Six neutrons in the 0j15/2 shell with J = 0 and J = 2 pairing: bounds on the lowest I = 0 level

Six neutrons occupy one j = 15/2 orbit, a finite basis of 16 states. In MeV,
H = −n₀ − 0.5 n₂,
where n_J counts the pairs of angular momentum J = 0, 2, …, 14. Bound E, the lowest of the six levels with total spin I = 0.

Bounds are rounded outwards (lower ones down, upper ones up), and the certificate's collected terms down. Gaps and percentages come from the printed numbers.

⟨H⟩ depends only on the mean n_J ≥ 0, so minimizing it under any conditions that every state obeys bounds E from below. There are 6·5/2 = 15 pairs, so E ≥ 15·(−1) = −15. Written as a sum over pairs, I² fixes X = 6 n₂ + 20 n₄ + 42 n₆ + 72 n₈ + 110 n₁₀ + 156 n₁₂ + 210 n₁₄ at I(I + 1) + 6·4·j(j + 1) = 1530. These sum rules give −7.715, at n₀ = 54/7 and n₁₄ = 51/7.

The square of the rank-k multipole operator (k = 2, …, 15) can't be negative. Recoupled into pairs, it is G_k = 6 + 2 Σ R_k(J) n_J ≥ 0, with R_k(J) = −16{15/2 15/2 J; 15/2 15/2 k} (a 6j symbol). With v particles unpaired (the seniority), the quasi-spin Casimir gives n₀ = (6 − v)(12 − v)/32. The levels divide into 1 with v = 0, 2 with v = 4 and 3 with v = 6, so n₀ ≤ 9/4.

Of these 15 inequalities the minimum violates eight. Each step imposes the violated one that raises the bound most. Only the closest runners-up are named, and bounds come from the unrounded minima.
1. G₁₅ ≈ 6 − 2 n₀ − 1.3725 n₂ − 0.5635 n₄ − 0.1342 n₆ − 0.0175 n₈ − 0.0011 n₁₀ − 3×10⁻⁵ n₁₂ − 2×10⁻⁷ n₁₄ is −9.43 there. Imposing G₁₅ ≥ 0 gives E ≥ −2.996, at n₀ ≈ 2.996, n₁₀ ≈ 7.449 and n₁₂ ≈ 4.555. In its place, G₃ (which was −14) would give −4.034, G₇ (which was −12) would give −4.941 and n₀ ≤ 9/4 would give −5.063.
2. Imposing n₀ ≤ 9/4 gives E ≥ −2.794, at n₀ = 9/4, n₂ ≈ 1.09, n₁₀ ≈ 6.43 and n₁₂ ≈ 5.23. In its place, G₁₁ (which was −5.2) would give −2.859, G₁₃ (which was −0.71) would give −2.927 and G₉ (which was −3.2) would give −2.972.
3. G₁₁ ≈ 6 − 2 n₀ + 1.0073 n₂ − 0.7545 n₄ + 0.5643 n₆ − 0.1978 n₈ − 0.6286 n₁₀ − 0.1167 n₁₂ − 0.0035 n₁₄ is −2.1 there. Imposing G₁₁ ≥ 0 gives E ≥ −2.780, at n₀ = 9/4, n₂ ≈ 1.06, n₈ ≈ 2.50, n₁₀ ≈ 1.95 and n₁₂ ≈ 7.23. In its place, G₉ (which was −1.2) would give −2.794.
4. G₃ = 6 − (881790 n₀ + 642694 n₂ + 194470 n₄ − 236642 n₆ − 400722 n₈ − 164970 n₁₀ + 294294 n₁₂ + 248430 n₁₄)/440895 is −1.87 there. Imposing G₃ ≥ 0 gives E ≥ −2.774, at n₀ = 9/4, n₂ ≈ 1.047, n₈ ≈ 3.460, n₁₀ ≈ 2.129, n₁₂ ≈ 4.512 and n₁₄ ≈ 1.603. In its place, G₇ (which was −0.83) would give −2.774.
Now all 15 hold. For a certificate, subtract the conditions with rounded multipliers, collect terms, and give all 15 pairs the lowest coefficient:
H ≥ H − 0.3715 G₁₅ − 0.2413 (9/4 − n₀) − 0.007981 G₁₁ − 0.003287 G₃ + 0.00002327 (X − 1530)
≥ −2.87514 + 0.00683 n₀ + 0.00679 n₂ + 0.21726 n₄ + 0.04454 n₆ + 0.00676 n₈ + 0.00676 n₁₀ + 0.00676 n₁₂ + 0.00676 n₁₄
≥ −2.87514 + 15·0.00676 ≥ −2.774.
Leaving out one group at a time, the linear program falls to −5.063 without the odd-rank G_k, and can spare seniority or the even-rank G_k.

Trial states in this sector bound E from above. The one of seniority 0, with n_J ≈ 2.25, 0.54, 0.96, 1.39, 1.82, 2.25, 2.68, 3.11, gives E ≤ −2.517. One of greatest G₂, with n_J ≈ 1.24, 0.40, 2.92, 1.84, 1.99, 0.58, 1.49, 4.53, gives E ≤ −1.439. The best I = 0 vector in 338 determinants (20 ms), with n_J ≈ 2.19, 0.75, 0.60, 1.12, 1.92, 2.71, 3.16, 2.56, gives E ≤ −2.566. The best vector's excess of 0.208 MeV over −2.774 comes from the certificate's terms (multiplier times value in the unrounded state), led by 0.2105·0.596 for n₄ (60%), 0.03778·1.12 for n₆ (20%), 0.3715·0.0643 for G₁₅ (11%) and 0.2413·0.0609 for (9/4 − n₀) (7%). The other 2% is rounding and smaller terms.

For O of the form a†a†a† (T1) or a†a†a (T2), the three-body terms of O†O + OO† ≥ 0 cancel, which leaves 40 matrix conditions on the n_J, of size ≤ 8. Step 4 violates 18, above all T2 at rank 3/2. That one implies −59 n₀ + 62 n₂ + 10 n₄ + 104 n₆ + 24 n₈ + 44 n₁₀ − 44 n₁₂ + 5 n₁₄ ≥ 0, where step 4 has −82, and this cut alone gives −2.755. With all 40, a minimum (uncertified) has n_J ≈ 2.17, 0.82, 0.50, 1.04, 1.94, 2.83, 3.28, 2.43.
conditions | E ≥ | gap | time
sum rules | −7.715 | 242% | <1 ms
linear program | −2.774 | 9.8% | 2 ms
+ T1 | −2.774 | 9.8% | 30 ms
+ T2 | −2.580 | 0.66% | 90 ms
Gaps to the upper bound are shares of the 2.128 MeV of binding below −0.438, the mean energy of all states. So −2.580 ≤ E ≤ −2.566 MeV, with the lower bound from the T2 row, whose own certificate isn't printed.

Nearby spins have these numbers of levels, two lower bounds and upper bound.
I | levels | linear program | + T1, T2 | E ≤
0 | 6 | −2.78 | −2.58 | −2.56
1 | 2 | −2.05 | −1.52 | −0.40
2 | 11 | −2.46 | −2.20 | −1.95
3 | 9 | −2.21 | −1.79 | −1.22
4 | 17 | −2.43 | −2.18 | −1.71
5 | 13 | −2.17 | −1.76 | −1.16
6 | 22 | −2.39 | −2.14 | −1.61
7 | 17 | −2.13 | −1.72 | −1.13
The ground state lies at or below −2.56. Run on all 30 possible spins, listed or not, the linear program proves that it has I = 0, the least bound among the rest being −2.46 at I = 2.